The Neumann gap of a polyomino of 23 squares

· · · · A · · ·
· · · B C · · ·
· · D E F · · ·
· · G · H I J K
L M N O P · · ·
Q · R S T U · ·
V · · W · · · ·

With ∂ψ/∂n = 0 on the boundary of these 23 unit squares, the continuum −∇² has λ₁ = 0. Bound λ₂. Where does the comparison with a graph lose?

Bounds are rounded outwards (lower ones down, upper ones up). Widths come from the printed bounds.

Let m be the mean of ψ on a square. Over adjacent pairs, Σ(m − m′)² ≤ ∫|∇ψ|², and the variance within the squares is at most ∫|∇ψ|²/π². Adding the variances between and within them gives 1/λ₂ ≤ 1/a + 1/π², where a is the gap of the squares' graph Laplacian.

Dropping CF, FH, OS and PT leaves a tree. Join every pair of squares by its path. By Cauchy–Schwarz, 23/a is at most the largest total length of the paths through one link.

link | smaller side | sizes | each side's summed distances to it | total length
GN | ABCDEFG | 7, 16 | 18, 44 | 7×16 + 16×18 + 7×44 = 708
DG | ABCDEF | 6, 17 | 12, 60 | 6×17 + 17×12 + 6×60 = 666
NO | HIJKOP | 6, 17 | 15, 48 | 6×17 + 17×15 + 6×48 = 645
DE | ABCEF | 5, 18 | 7, 77 | 5×18 + 18×7 + 5×77 = 601
OP | HIJKP | 5, 18 | 10, 65 | 5×18 + 18×10 + 5×65 = 595
HP | HIJK | 4, 19 | 6, 83 | 4×19 + 19×6 + 4×83 = 522
NR | RSTUW | 5, 18 | 8, 56 | 5×18 + 18×8 + 5×56 = 514
RS | STUW | 4, 19 | 4, 74 | 4×19 + 19×4 + 4×74 = 448
HI | IJK | 3, 20 | 3, 102 | 3×20 + 20×3 + 3×102 = 426
MN | LMQV | 4, 19 | 6, 59 | 4×19 + 19×6 + 4×59 = 426
BE | ABC | 3, 20 | 3, 96 | 3×20 + 20×3 + 3×96 = 408
LM | LQV | 3, 20 | 3, 78 | 3×20 + 20×3 + 3×78 = 354
IJ | JK | 2, 21 | 1, 122 | 2×21 + 21×1 + 2×122 = 307
BC | AC | 2, 21 | 1, 116 | 2×21 + 21×1 + 2×116 = 295
LQ | QV | 2, 21 | 1, 98 | 2×21 + 21×1 + 2×98 = 259
ST | TU | 2, 21 | 1, 94 | 2×21 + 21×1 + 2×94 = 251
JK | K | 1, 22 | 0, 143 | 22 + 143 = 165
AC | A | 1, 22 | 0, 137 | 22 + 137 = 159
QV | V | 1, 22 | 0, 119 | 22 + 119 = 141
TU | U | 1, 22 | 0, 115 | 22 + 115 = 137
EF | F | 1, 22 | 0, 101 | 22 + 101 = 123
SW | W | 1, 22 | 0, 96 | 22 + 96 = 118

So a ≥ 23/708 and λ₂ ≥ 0.0323. The full Laplacian has the diagonal (1, 2, 3, 2, 3, 3, 2, 3, 2, 2, 1, 2, 2, 4, 3, 3, 2, 2, 4, 3, 1, 1, 1). With 0.0962 taken off it, the pivots are 0.904, 1.90, 1.27, 1.90, 1.64, 0.898, 0.981, 1.53, 1.25, 1.10, −0.0021, 1.90, 1.38, 29.8, 2.87, 10.2, 1.13, 1.53, 2.81, 2.53, 0.508, 0.0019, 0.087. Only K's is negative, so a > 0.0962 and λ₂ ≥ 0.0952. From above, try a bilinear ψ with these corner values:

  ·   ·   ·   ·  −8  −8   ·   ·   ·
  ·   ·   ·  −7  −7  −8   ·   ·   ·
  ·   ·  −3  −5  −6  −7   ·   ·   ·
  ·   ·  −1  −2  −6  −7 −11 −14 −15
 17  14   5   2  −3  −6 −11 −14 −15
 19  16   6   2  −1  −1  −1   ·   ·
 22  22   3   2   1  −1  −1   ·   ·
 24  24   ·   1   2   ·   ·   ·   ·

Summed from A to W, ∫|∇ψ|² = (4 + 16 + 12 + 52 + 60 + 6 + 178 + 52 + 124 + 54 + 6 + 78 + 556 + 76 + 106 + 96 + 144 + 60 + 34 + 16 + 0 + 24 + 4)/6 = 293, ∫ψ² = (2164 + 1414 + 1770 + 298 + 840 + 1524 + 124 + 1114 + 2818 + 5652 + 7572 + 9840 + 4060 + 544 + 52 + 318 + 14112 + 408 + 52 + 16 + 36 + 19056 + 82)/36 = 12311/6 and ∫ψ = −1/2. Without its mean, ψ gives λ₂ ≤ 0.143. On triangles of diameter h, Crouzeix–Raviart elements with Liu's correction, and conforming linear ones, give these lower and upper bounds:

h | edges | lower | upper | width/upper | time
1 | 158 | 0.108 | 0.143 | 24% | 10 ms
1/2 | 592 | 0.116 | 0.130 | 11% | 20 ms
1/4 | 2288 | 0.1200 | 0.1254 | 4.3% | 50 ms
1/8 | 8992 | 0.1215 | 0.1237 | 1.8% | 0.4 s (also bounding λ₃ to λ₆)

Test each step on an accurate normalized trial state, of energy 0.1226 (uncertified). Its Σ(m − m′)² is 0.0976, which is 80% of that energy. Its means carry 99.1% of the norm, and their Rayleigh quotient on the graph is 0.0985, against a ≈ 0.0963. The largest jumps in m are 0.15 at MN, 0.13 at LM, 0.082 at LQ and 0.076 at DG.